Free energy of the Ising model with three-spin terms on the triangular lattice

The infinite triangular lattice has a site at each integer (x,y). Bonds join sites that differ by (1,0), (0,1) or (1,−1). Each site has a spin + or −, and δᵢⱼ is 1 for equal spins and 0 otherwise. Likewise uᵢ = 1 marks a + spin, and tᵢⱼₖ = 1 three spins whose product is +. The Boltzmann weight has a factor (2/3)^δᵢⱼ for each bond and 3^(tᵢⱼₖ) for each triangle of bonds. Z sums these weights on a box of N sites with free boundaries. Bound p = lim (ln Z)/N, which is −βf per site.

Bounds are rounded outwards (lower ones down, upper ones up). Gaps and percentages come from the printed numbers.

Label sublattices by x − y mod 3, and give the states +, − independent probabilities (1/462, 461/462) on sublattice 0 and sublattice 2; (1, 0) on sublattice 1. By Gibbs–Bogoliubov, p is at least any state's entropy plus its mean log weight, here 0.01030 + 1.00001 ln(2/3) + 1.99136 ln 3, so p ≥ 1.7925.

Order the sites by y, then x, and write the weight as a product of one factor W per site, which depends on that site and on a few earlier ones, its shield. Summing over the last site turns its W into a number R(shield), and so on backwards, so each site multiplies Z by between min R and max R. Moving a positive factor from some sites in one W to their translates in another leaves p unchanged, and can make R more even. Site 0 is the origin, and its shield is the first k of 1, 2, … = (−1,0), (1,−1), (0,−1), (2,−1), (3,−1), (−2,0), (4,−1), (−3,0), (5,−1), (−4,0), (6,−1), (−5,0).

With nothing moved, only the sites that interact with site 0 matter.
W = (2/3)^(δ₀₁ + δ₀₂ + δ₀₃) · 3^(t₀₁₃ + t₀₂₃), so R(+++) = 8/3 + 1 = 11/3, R(++−) = 4/9 + 6 = 58/9, R(−−+) = 2/3 + 4 = 14/3, R(−−−) = 9 + 8/27 = 251/27, and otherwise R = 10/3.
Hence 10/3 ≤ e^p ≤ 251/27, and 1.203 ≤ p ≤ 2.230.

At k = 3, move factors from 1,3 to 0,2 and 2,3 to 0,1.
W = (2/3)^(δ₀₁ + δ₀₂ + δ₀₃) · 3^(t₀₁₃ + t₀₂₃) · (5/4)^(δ₀₁ + δ₀₂ − δ₁₃ − δ₂₃), so R(+++) = 8/3 + 16/25 = 248/75, R(++−) = 25/36 + 6 = 241/36, R(−−+) = 2/3 + 25/4 = 83/12, R(−−−) = 144/25 + 8/27 = 4088/675, and otherwise R = 10/3.
Hence 248/75 ≤ e^p ≤ 83/12, and 1.195 ≤ p ≤ 1.934.

At k = 4, move factors from 1,2 to 0,4; 1 to 0; 2 to 0; 3 to 0 and 1,2,3 to 0,4,2.
W = (2/3)^(δ₀₁ + δ₀₂ + δ₀₃) · 3^(t₀₁₃ + t₀₂₃) · (4/3)^(δ₀₄ − δ₁₂) · (7/8)^(u₀ − u₁) · (9/10)^(u₀ − u₂) · (5/6)^(u₀ − u₃) · (4/5)^(t₀₂₄ − t₁₂₃), so R(++++) = 4.095, R(+++−) = R(+−−+) = 4.024, R(++−+) = 6.011, R(++−−) = 6.373, R(+−++) = 1.600 + 2.194 = 3.794, R(+−+−) = 4.617, R(+−−−) = 4.040, R(−+++) = 3.911, R(−++−) = 4.011, R(−+−+) = 3.796, R(−+−−) = 3.798, R(−−++) = 4.256, R(−−+−) = 0.394 + 6.000 = 6.394, R(−−−+) = 6.084, R(−−−−) = 3.840.
Hence, rounding outwards, 3.794 ≤ e^p ≤ 6.394, and 1.333 ≤ p ≤ 1.856.

Next, arbitrary moved factors are optimized for each side separately, the lower one by a local search. The upper bound is then the Markov entropy decomposition, which replaces the entropy per site by that of a site given its shield. Gaps are relative to Δ = p − 1.1836, the gain over uniformly random states, which is 0.609 at the midpoint of the best bounds.
k | shield states | p ≥ | p ≤ | gap/Δ | time
3 | 8 | 1.306 | 1.850 | 89% | 0.07 s
4 | 16 | 1.411 | 1.812 | 66% | 0.08 s
5 | 32 | 1.413 | 1.811 | 65% | 0.07 s
6 | 64 | 1.511 | 1.796 | 47% | 0.1 s
8 | 256 | 1.579 | 1.794 | 35% | 0.2 s
10 | 1,024 | 1.579 | 1.793 | 35% | 0.8 s
12 | 4,096 | 1.579 | 1.793 | 35% | 15 s

Adding (−2,0) at k = 6 divides the gap by 1.4, while adding (3,−1) at k = 5 removes 0.75% of it. No lower bound in the table beats the product state's, so the result is 1.7925 ≤ p ≤ 1.793. At k = 8, the upper bound is 2.230 with nothing moved, 1.860 with one-site factors, 1.818 with pairs, 1.798 with triples and 1.794 with four-site factors, as with all factors.

The local distribution that attains the k = 12 upper bound has, uncertified, ⟨δᵢⱼ⟩ = 0.334 and ⟨tᵢⱼₖ⟩ = 0.996, against 0.333 and 0.996 in the product state. With the weight 3^(tᵢⱼₖ) changed to w^(tᵢⱼₖ), the bounds on p are these.
w | product state ≥ | k = 8 ≥ | k = 8 ≤
3/2 | 0.490 | 0.5885 | 0.5932
2 | 0.992 | 0.968 | 1.019
5/2 | 1.429 | 1.285 | 1.434
3 | 1.792 | 1.579 | 1.794
4 | 2.367 | 1.982 | 2.368
5 | 2.813 | 2.267 | 2.814
8 | 3.753 | 2.743 | 3.754